A gap from dropping squares of the density: 6 electrons in 6 orbitals of cyclopropylamine

Cyclopropylamine (C₃H₇N, SMILES NC1CC1, with its heavy atoms numbered from the left). Bond lengths in Å: C2–C3 1.49; N–H5 1.01; C3–H8 1.08. We keep 6 electrons in 6 localized RHF/cc-pVDZ orbitals, and freeze the other 26. Filled in the mean field: 1 = σ(N–H5), 2 = σ(C2–C3), 3 = σ(C3–H8). Empty: 4 = σ*(N–H5), 5 = σ*(C2–C3), 6 = σ*(C3–H8).
H = Σ h_pq E_pq + ½ Σ (pq|rs) (E_pq E_rs − δ_qr E_ps), where E_pq = a†_p↑ a_q↑ + a†_p↓ a_q↓. It is defined by these rounded integrals, in millihartree, with h_pq = h_qp and (pq|rs) = (qp|rs) = (rs|pq). Any others are small, and are set to zero.
h11 = −2390, h22 = −2631, h33 = −2484, h44 = −1379, h55 = −1759, h66 = −1601, h12 = −16, h13 = 4, h14 = −100, h15 = 1, h16 = −5, h23 = −109, h24 = 7, h25 = 113, h26 = −24, h34 = 4, h35 = 70, h36 = −217, h45 = −26, h46 = −7, h56 = 42
(11|11) = 765, (11|22) = 254, (11|33) = 166, (11|44) = 678, (11|55) = 254, (11|66) = 170, (22|22) = 669, (22|33) = 400, (22|44) = 242, (22|55) = 611, (22|66) = 407, (33|33) = 700, (33|44) = 162, (33|55) = 409, (33|66) = 642, (44|44) = 663, (44|55) = 243, (44|66) = 166, (55|55) = 610, (55|66) = 418, (66|66) = 643
(14|14) = 168, (15|15) = 2, (23|23) = 17, (25|25) = 148, (26|26) = 16, (35|35) = 22, (36|36) = 153, (45|45) = 1, (56|56) = 21
(11|12) = −2, (11|13) = −3, (11|14) = 48, (11|15) = −17, (11|16) = 7, (11|23) = −4, (11|24) = 4, (11|25) = 31, (11|26) = −8, (11|34) = 2, (11|35) = −7, (11|36) = 22, (11|45) = −8, (11|46) = 2, (11|56) = 1, (22|12) = −4, (22|13) = 1, (22|14) = 21, (22|15) = 5, (22|23) = 17, (22|24) = −6, (22|25) = 5, (22|26) = 3, (22|34) = −2, (22|35) = −33, (22|36) = 91, (22|45) = −3, (22|46) = −2, (22|56) = −8, (33|12) = −3, (33|13) = 4, (33|14) = 5, (33|15) = 4, (33|16) = −2, (33|23) = 17, (33|24) = −4, (33|25) = −98, (33|26) = 22, (33|34) = −5, (33|35) = −2, (33|36) = 5, (33|45) = 1, (33|46) = −4, (33|56) = −7, (44|12) = −2, (44|13) = −3, (44|14) = 18, (44|15) = −14, (44|16) = 6, (44|23) = −4, (44|24) = 5, (44|25) = 28, (44|26) = −7, (44|34) = 2, (44|35) = −6, (44|36) = 21, (44|45) = −7, (44|46) = 1, (44|56) = 1, (55|12) = −3, (55|13) = 1, (55|14) = 25, (55|15) = 6, (55|16) = 1, (55|23) = 9, (55|24) = −5, (55|25) = 8, (55|26) = −1, (55|34) = −2, (55|35) = −24, (55|36) = 98, (55|45) = −3, (55|46) = −2, (55|56) = −1, (66|12) = −3, (66|13) = 4, (66|14) = 5, (66|15) = 4, (66|16) = −2, (66|23) = 11, (66|24) = −4, (66|25) = −103, (66|26) = 16, (66|34) = −4, (66|35) = 1, (66|36) = −1, (66|46) = −4
(12|14) = 2, (12|25) = 2, (12|36) = −1, (13|14) = 1, (13|25) = −1, (13|36) = −1, (14|15) = −3, (14|16) = 1, (14|24) = −1, (14|25) = 13, (14|34) = −1, (14|35) = −2, (14|45) = −6, (14|46) = 2, (14|56) = −2, (15|25) = −1, (15|36) = 1, (15|45) = 1, (16|36) = 1, (23|25) = −11, (23|26) = 14, (23|35) = −16, (23|36) = 7, (23|56) = −14, (24|36) = −1, (25|26) = −7, (25|34) = 1, (25|35) = −4, (25|36) = −39, (25|45) = −2, (25|46) = 1, (25|56) = −5, (26|35) = −13, (26|36) = −3, (26|56) = −17, (34|36) = −1, (35|36) = −5, (35|56) = 18, (36|46) = −1, (36|56) = 8

The aim is a proved window on the lowest singlet level, with a gap that comes from an operator below H whose levels can be written down. The exact low levels and their states were computed first, by diagonalization. No proof relies on them, but they were used to pose the problem, and help to choose where to start, which bounds to try or keep and when to stop. A ket such as |22u0d0⟩ is the normalized, spin-adapted configuration with those occupations n1, n2, …, where u and d are single electrons that raise and lower the running spin by ½ (Condon–Shortley phases, creators in orbital order). Numbers are shown rounded, so 0.00 need not be exactly zero, and bounds are rounded outwards. Any number whose inputs aren't all shown comes from unrounded values, and a list of the lowest or largest may stop within a tie.

Setting up
E₁ ≤ E₂ ≤ … are the levels of H on the 175 singlet configurations of 6 electrons.
Measure energies from ⟨222000|H|222000⟩ = 2h11 + 2h22 + 2h33 + (11|11) + (22|22) + (33|33) + 4(11|22) + 4(11|33) + 4(22|33) − 2(23|23) = −2·2390 − 2·2631 − 2·2484 + 765 + 669 + 700 + 4·254 + 4·166 + 4·400 − 2·17 = −9630. The mean field of |222000⟩, F_pq = h_pq + Σ_r n_r [(pq|rr) − ½(pr|rq)], has F11 = −785, F22 = −671, F33 = −669, F44 = 617, F55 = 617, F66 = 668, F12 = −28, F23 = −83, F45 = −43, F46 = −15 and F56 = 26, with the rest at most 7 in size.
The lowest diagonal energies:
  |222000⟩ at 0
  ⟨22u0d0|H|22u0d0⟩ = F55 − F33 − (33|55) + 2(35|35) = 617 + 669 − 409 + 2·22 = 921 (σ(C3–H8) → σ*(C2–C3))
  ⟨2u200d|H|2u200d⟩ = F66 − F22 − (22|66) + 2(26|26) = 668 + 671 − 407 + 2·16 = 964 (σ(C2–C3) → σ*(C3–H8))
  |2u20d0⟩ at 973

A trial state for E₁
Let ψ be the normalized lowest state in a trial space of selected configurations, with the mean μ (an upper bound), the residual r = (H − μ)ψ and the variance σ² = |r|². Select |222000⟩. Then μ = 0.0 and σ² = 80000. Adding a configuration f, with residual r and Δ = H_ff − μ, should lower μ by the second-order gain √(Δ²/4 + r²) − Δ/2 ≈ r²/Δ. Each addition cancels its share of σ², but brings new residuals.
Candidates to add:
  |220002⟩ (σ(C3–H8)² → σ*(C3–H8)²): r = 153, Δ = 1755, gain 13, share 29%
  |2ud0ud⟩: r = 52, Δ = 1581.5, gain 1.7, share 3%
  |202020⟩ (σ(C2–C3)² → σ*(C2–C3)²): r = 148, Δ = 1707, gain 13, share 27%
  |022200⟩ (σ(N–H5)² → σ*(N–H5)²): r = 168, Δ = 1856, gain 15, share 35%
Add |220002⟩, |202020⟩ and |022200⟩, the best three of these for μ. Then μ = −40.46 and σ² = 7570. If the first level is E and the second is at least β > μ, then ⟨(H − E)(H − β)⟩ ≥ 0 gives Temple's bound E ≥ μ − σ²/(β − μ), whose last term is the loss.

Dropping every square
For any occupations ν, put ρ_pp = n_p − ν_p and, for p < q, ρ_pq = E_pq + E_qp. With a and b running over these pairs, H = c + Σ u_a ρ_a + W, where W = ½ Σ (a|b) ρ_a ρ_b and u_pq = h_pq + Σ_r [ν_r (pq|rr) − ½(pr|rq)]. Any part of W with a positive definite matrix is a sum of squares and can be dropped, as in Onsager's argument.
Take ν from |222000⟩, so that u_pq = F_pq + ½ Σ_r (ν_r − 1)(pr|rq):
  u11 = −785 + ½(765 − 168 − 2) = −487.5
  u22 = −671 + ½(669 + 17 − 148 − 16) = −410
  u33 = −669 + ½(17 + 700 − 22 − 153) = −398
  u44 = 617 + ½(168 − 663 − 1) = 369
  u55 = 617 + ½(2 + 148 + 22 − 1 − 610 − 21) = 387
  u66 = 668 + ½(16 + 153 − 21 − 643) = 420.5
  u23 = −83 + ½(17 + 17 + 4 + 3) = −62.5
  u12 = −30, u13 = 7.5, u14 = 14.5, u15 = −7.5, u16 = 2, u24 = −4.5, u25 = −1, u26 = −0.5, u34 = −4.5, u35 = 0.5, u36 = 1, u45 = −39.5, u46 = −13.5, u56 = 20.5
There W has the mean ½ Σ (pq|pq)⟨ρ_pq²⟩ = 168 + 2 + 148 + 16 + 22 + 153 = 509, so c = −509. The rounded matrix (a|b) is positive definite, by an exact check, once 0.5 is added to each (pq|pq) with p < q. As ρ_pq² ≤ 4, this shows that W ≥ −½·0.5·4·15 = −15. That leaves the one-electron operator 2067 + Σ u_pq E_pq. Rotating the orbitals to diagonalize u turns its diagonal into −500.6, −458.5, −336.8, 337.5, 395.3 and 444.1. The lowest fillings in this sector:
  222000, one singlet: 2067 − 2·500.6 − 2·458.5 − 2·336.77 = −524.7
  221100, one singlet: −524.7 + 336.8 + 337.5 = 149.6
  221010, one singlet: −524.7 + 336.77 + 395.26 = 207.3
So E₁ ≥ −525 and E₂ ≥ 149. With β = 149, E₁ ≥ −40.46 − 7570/189.5 = −80.5.

Keeping squares within bonds
To keep more, split the orbitals into pieces, and keep back from W some squares within single pieces. Borrow ½ε ρ_pq² for each pair across pieces, with ε the least whole number that makes the rest positive definite given Σ ρ_pp = 0. For such a pair u ρ_pq − ½ε ρ_pq² ≥ −(|u| + ε) m, where m can be n_p + n_q, 2 or 4 − n_p − n_q, and we take these for ν_p + ν_q below, at and above 2. What remains is a sum of independent pieces, whose levels add.
The pieces are (1,4), (2,5) and (3,6). With nothing kept, ε = 1 and level 2 is β = 69, with three electrons in (1,4) and one electron in (2,5). Each round scans a grid of multiples for each square, and a grid of changes to all of them at once. Each row is the best of one scan.
Changing these multiples of squares, with any others as they were (a negative one is borrowed):
  65(ρ14 − 0.1(ρ44 − ρ11))²: ε = 1, β = 135
  35ρ25²: ε = 1, β = 104
  35ρ36²: ε = 1, β = 115
  25(ρ11 + ρ44)²: ε = 1, β = 80
  25(ρ22 + ρ55)²: ε = 1, β = 80
  −10(ρ33 + ρ66)²: ε = 1, β = 69
  25(ρ14 − 0.1(ρ44 − ρ11))², 25ρ25² and 25ρ36²: ε = 1, β = 168
Keep 25(ρ14 − 0.1(ρ44 − ρ11))², 25ρ25² and 25ρ36². Level 2 then has three electrons in (1,4) and one electron in (2,5).
Changing these multiples of squares:
  65(ρ14 − 0.1(ρ44 − ρ11))²: ε = 1, β = 208
  20ρ25²: ε = 1, β = 163
  20ρ36²: ε = 1, β = 159
  25(ρ11 + ρ44)²: ε = 1, β = 189
  −10(ρ22 + ρ55)²: ε = 1, β = 158
  −10(ρ33 + ρ66)²: ε = 1, β = 168
  30(ρ14 − 0.1(ρ44 − ρ11))², 30ρ25², 30ρ36², −25(ρ11 + ρ44)², −25(ρ22 + ρ55)² and −25(ρ33 + ρ66)²: ε = 1, β = 137
Keep 65(ρ14 − 0.1(ρ44 − ρ11))². Level 2 then has three electrons in (1,4) and one electron in (2,5).
Changing these multiples of squares:
  60(ρ14 − 0.1(ρ44 − ρ11))²: ε = 1, β = 203
  20ρ25²: ε = 1, β = 203
  20ρ36²: ε = 1, β = 199
  75(ρ11 + ρ44)²: ε = 1, β = 260
  −10(ρ22 + ρ55)²: ε = 1, β = 198
  −10(ρ33 + ρ66)²: ε = 1, β = 208
  70(ρ14 − 0.1(ρ44 − ρ11))², 30ρ25², 30ρ36², −25(ρ11 + ρ44)², −25(ρ22 + ρ55)² and −25(ρ33 + ρ66)²: ε = 2, β = 161
Keep 75(ρ11 + ρ44)². Level 2 then has three electrons in (2,5) and one electron in (3,6). Another round finds nothing worth keeping.
Keeping 65(ρ14 − 0.1(ρ44 − ρ11))² + 25ρ25² + 25ρ36² + 75(ρ11 + ρ44)², an exact check allows ε = 1. The pairs across pieces take c to −560 and the u_pp to −448, −315.5, −326, 314, 325 and 384.5. Each piece's levels, for 0, 1, 2, … electrons:
  (1,4): 1199; 588, 1356; singlets 119, 1023, 1677 and triplet 765; 454, 1222; 931
  (2,5): 631; 340, 981; singlets 48, 740, 1333 and triplet 640.5; 350, 991; 650
  (3,6): 652; 351, 1062; singlets 48, 810, 1473 and triplet 710.5; 409, 1120; 769
The lowest sums that can be a singlet:
  nothing excited: −560 + 119 + 48.05 + 48.24 = −344.7
  three electrons in (2,5) and one electron in (3,6): −560 + 119 + 350 + 351 = 260.0
  three electrons in (1,4) and one electron in (2,5): −560 + 454.5 + 340.5 + 48.2 = 283.2
So E₁ ≥ −345 and E₂ ≥ 260. With β = 260, E₁ ≥ −40.46 − 7570/300 = −65.7.
Keeping the Coulomb terms was also tried, but no try beats the β = 66 of a diagonal bound without them (computed), so it isn't used. Treating the lowest few configurations exactly was also tried, and gives β = 194 in the best try (computed), so it isn't used.

Improving the trial state for E₁
Candidates to add:
  |220020⟩: r = 0.989·22 − 0.084·21 − 0.084·17 = 19, Δ = 2330, gain 0.15, share 5%
  |2ud020⟩: r = 0.084·110 + 0.989·5.66 = 14.8, Δ = 1771, gain 0.12, share 3%
  |2uu0dd⟩ (σ(C2–C3) σ(C3–H8) → σ*(C2–C3) σ*(C3–H8)): r = 0.989·45 − 0.084·67.5 − 0.084·67.5 = 33.2, Δ = 1885, gain 0.58, share 15%
  |2ud0ud⟩: r = 0.989·52 − 0.084·11 − 0.084·11 = 49.6, Δ = 1622, gain 1.5, share 32%
  |2020ud⟩: r = −0.989·9.9 − 0.084·48 = −14, Δ = 1903, gain 0.10, share 3%
  |200022⟩ (σ(C2–C3)² σ(C3–H8)² → σ*(C2–C3)² σ*(C3–H8)²): r = −0.084·153 − 0.084·148 = −25, Δ = 3510, gain 0.18, share 8%
  |uu2dd0⟩: r = −0.989·22.5 + 0.088·22.5 + 0.084·22.5 = −18.4, Δ = 1918, gain 0.18, share 4%
  |020202⟩ (σ(N–H5)² σ(C3–H8)² → σ*(N–H5)² σ*(C3–H8)²): r = −0.084·168 − 0.088·153 = −28, Δ = 3651, gain 0.21, share 10%
  |002220⟩ (σ(N–H5)² σ(C2–C3)² → σ*(N–H5)² σ*(C2–C3)²): r = −0.084·168 − 0.088·148 = −27, Δ = 3609, gain 0.20, share 10%
Add all but |2ud020⟩ and |2020ud⟩, the best seven of these for the window. Then μ = −43.31 and σ² = 1130. So E₁ ≥ −43.307 − 1130/303 = −47.04.

Result
So E₁ lies in [−47.04, −43.3], a window of 3.74. Diagonalization gives E₁ = −43.872 and E₂ = 788 (computed).
Temple's loss with each β, for the states with σ² = 7570 and 1130:
  no squares kept, β = 149: 40 and 5.9
  squares within bonds, β = 260: 25 and 3.7
  the exact E₂, β = 788: 9.1 and 1.4

A second case: one C–H σ bond and one lone pair of cyclopropylamine with its C4–H11 bond stretched to 1.55 Å

Cyclopropylamine (C₃H₇N, SMILES NC1CC1, with its heavy atoms numbered from the left), with its C4–H11 bond stretched from 1.08 to 1.55 Å. We keep 4 electrons in 3 localized RHF/6-31G orbitals, and freeze the other 28. Filled in the mean field: 1 = σ(C4–H11), 2 = sp(N). Empty: 3 = σ*(C4–H11).
Now H has these integrals:
h11 = −1390, h22 = −1509, h33 = −950, h12 = 2, h13 = −22, h23 = −1
(11|11) = 543, (11|22) = 176, (11|33) = 537, (22|22) = 710, (22|33) = 175, (33|33) = 572
(13|13) = 161
(11|12) = 1, (11|13) = −5, (11|23) = 4, (22|12) = 5, (22|13) = 13, (22|23) = −4, (33|12) = 1, (33|13) = 6, (33|23) = 3
(12|13) = 2, (13|23) = 1

The aim is a proved window on the lowest singlet level, with a gap that comes from an operator below H whose levels can be written down. Again the exact levels and states were used to pose the problem, and help to choose where to start, which bounds to try or keep and when to stop.

Setting up
E₁ ≤ E₂ ≤ … are the levels of H on the 6 singlet configurations of 4 electrons.
Measure energies from ⟨220|H|220⟩ = 2h11 + 2h22 + (11|11) + (22|22) + 4(11|22) = −2·1390 − 2·1509 + 543 + 710 + 4·176 = −3841. The mean field of |220⟩ has F11 = −495, F22 = −447, F33 = 313 and F12 = 8, with the rest at most 1 in size.
The diagonal energies:
  |220⟩ at 0
  ⟨2ud|H|2ud⟩ = F33 − F22 − (22|33) = 313 + 447 − 175 = 585 (sp(N) → σ*)
  ⟨u2d|H|u2d⟩ = F33 − F11 − (11|33) + 2(13|13) = 313 + 495 − 537 + 2·161 = 593 (σ → σ*)
  ⟨022|H|022⟩ = 2F33 − 2F11 + (11|11) + (33|33) − 4(11|33) + 2(13|13) = 2·313 + 2·495 + 543 + 572 − 4·537 + 2·161 = 905 (σ² → σ*²)
  |ud2⟩ at 1053, |202⟩ at 2102

A trial state for E₁
Select |220⟩. Then μ = 0.0 and σ² = 25927.
Candidates to add:
  |022⟩: r = 161, Δ = 905, gain 28, share 99.98%
Add it. Then μ = −27.79 and σ² = 29.0.

Dropping every square
Take ν from |220⟩, so that u_pq = F_pq + ½ Σ_r (ν_r − 1)(pr|rq):
  u11 = −495 + ½(543 − 161) = −304
  u22 = −447 + ½(710) = −92
  u33 = 313 + ½(161 − 572) = 107.5
  u12 = 10.5, u13 = −6.5, u23 = −1.5
There W has the mean ½ Σ (pq|pq)⟨ρ_pq²⟩ = 161, so c = −161. The rounded matrix (a|b) is positive definite, by an exact check, once 0.5 is added to each (pq|pq) with p < q. As ρ_pq² ≤ 4, this shows that W ≥ −½·0.5·4·3 = −3. That leaves the one-electron operator 628 + Σ u_pq E_pq. Rotating the orbitals to diagonalize u turns its diagonal into −304.6, −91.5 and 107.6. The lowest fillings in this sector:
  220, one singlet: 628 − 2·304.6 − 2·91.5 = −164.2
  211, one singlet: −164.2 + 91.5 + 107.6 = 34.9
  202, one singlet: −164.2 + 2·91.5 + 2·107.6 = 234.0
So E₁ ≥ −165 and E₂ ≥ 34. With β = 34, E₁ ≥ −27.789 − 29.0/61.8 = −28.26.

Keeping squares within bonds
The pieces are (1,3) and orbital 2. With nothing kept, ε = 1 and level 2 is β = 22, with three electrons in (1,3) and one electron in orbital 2.
Changing these multiples of squares:
  75ρ13²: ε = 1, β = 97
  150(ρ11 + ρ33)²: ε = 1, β = 172
  60ρ13² and 50(ρ11 + ρ33)²: ε = 1, β = 132
Keep 150(ρ11 + ρ33)². Level 2 then has three electrons in (1,3) and one electron in orbital 2.
Changing these multiples of squares:
  75ρ13²: ε = 1, β = 247
  100(ρ11 + ρ33)²: ε = 1, β = 122
  60ρ13² and 200(ρ11 + ρ33)²: ε = 1, β = 282
Keep 60ρ13² and 200(ρ11 + ρ33)². Level 2 then has three electrons in (1,3) and one electron in orbital 2.
Changing these multiples of squares:
  75ρ13²: ε = 1, β = 297
  150(ρ11 + ρ33)²: ε = 1, β = 232
  75ρ13² and 250(ρ11 + ρ33)²: ε = 1, β = 347
Keep 75ρ13² and 250(ρ11 + ρ33)². Level 2 then has three electrons in (1,3) and one electron in orbital 2. Another round finds nothing worth keeping.
Keeping 75ρ13² + 250(ρ11 + ρ33)², an exact check allows ε = 1. The pairs across pieces take c to −166 and the u_pp to −292.5, −80.5 and 107.5. Each piece's levels, for 0, 1, 2, … electrons:
  (1,3): 1585; 617, 1018; singlets 123, 700, 978 and triplet 400; 432, 833; 1215
  orbital 2: 161; 80.5; 0
The lowest sums that can be a singlet:
  nothing excited: −166 + 122.7 + 0 = −43.3
  three electrons in (1,3) and one electron in orbital 2: −166 + 432.4 + 80.5 = 346.9
  the second singlet of (1,3): −166 + 699.7 + 0 = 533.7
So E₁ ≥ −44 and E₂ ≥ 346. With β = 346, E₁ ≥ −27.7887 − 29.0/374 = −27.867.
Keeping the Coulomb terms was also tried, and gives β = 239 in the best try (computed), so it isn't used. Treating the lowest few configurations exactly was also tried, and gives β = 581 in the best try (computed), but the simpler bounds above are kept.

Improving the trial state for E₁
Candidates to add:
  |2ud⟩: r = 0.9854·1.4142 + 0.1701·2.828 = 1.875, Δ = 613, gain 0.0057, share 12%
  |u2d⟩: r = −0.17·14 − 0.985·1.4 = −3.8, Δ = 621, gain 0.023, share 50%
  |ud2⟩ (σ sp(N) → σ*²): r = −0.17·11.3 − 0.985·1.4 = −3.3, Δ = 1081, gain 0.010, share 38%
Add |u2d⟩ and |ud2⟩, the best two of these for the window. Then μ = −27.8221 and σ² = 3.45. So E₁ ≥ −27.82209 − 3.45/374 = −27.8314.

Result
So E₁ lies in [−27.8314, −27.822], a window of 0.0094. Diagonalization gives E₁ = −27.82771 and E₂ = 581 (computed).
Temple's loss with each β, for the states with σ² = 28.96 and 3.45:
  no squares kept, β = 34: 0.47 and 0.056
  squares within bonds, β = 346: 0.0775 and 0.0092
  the exact E₂, β = 581: 0.048 and 0.0057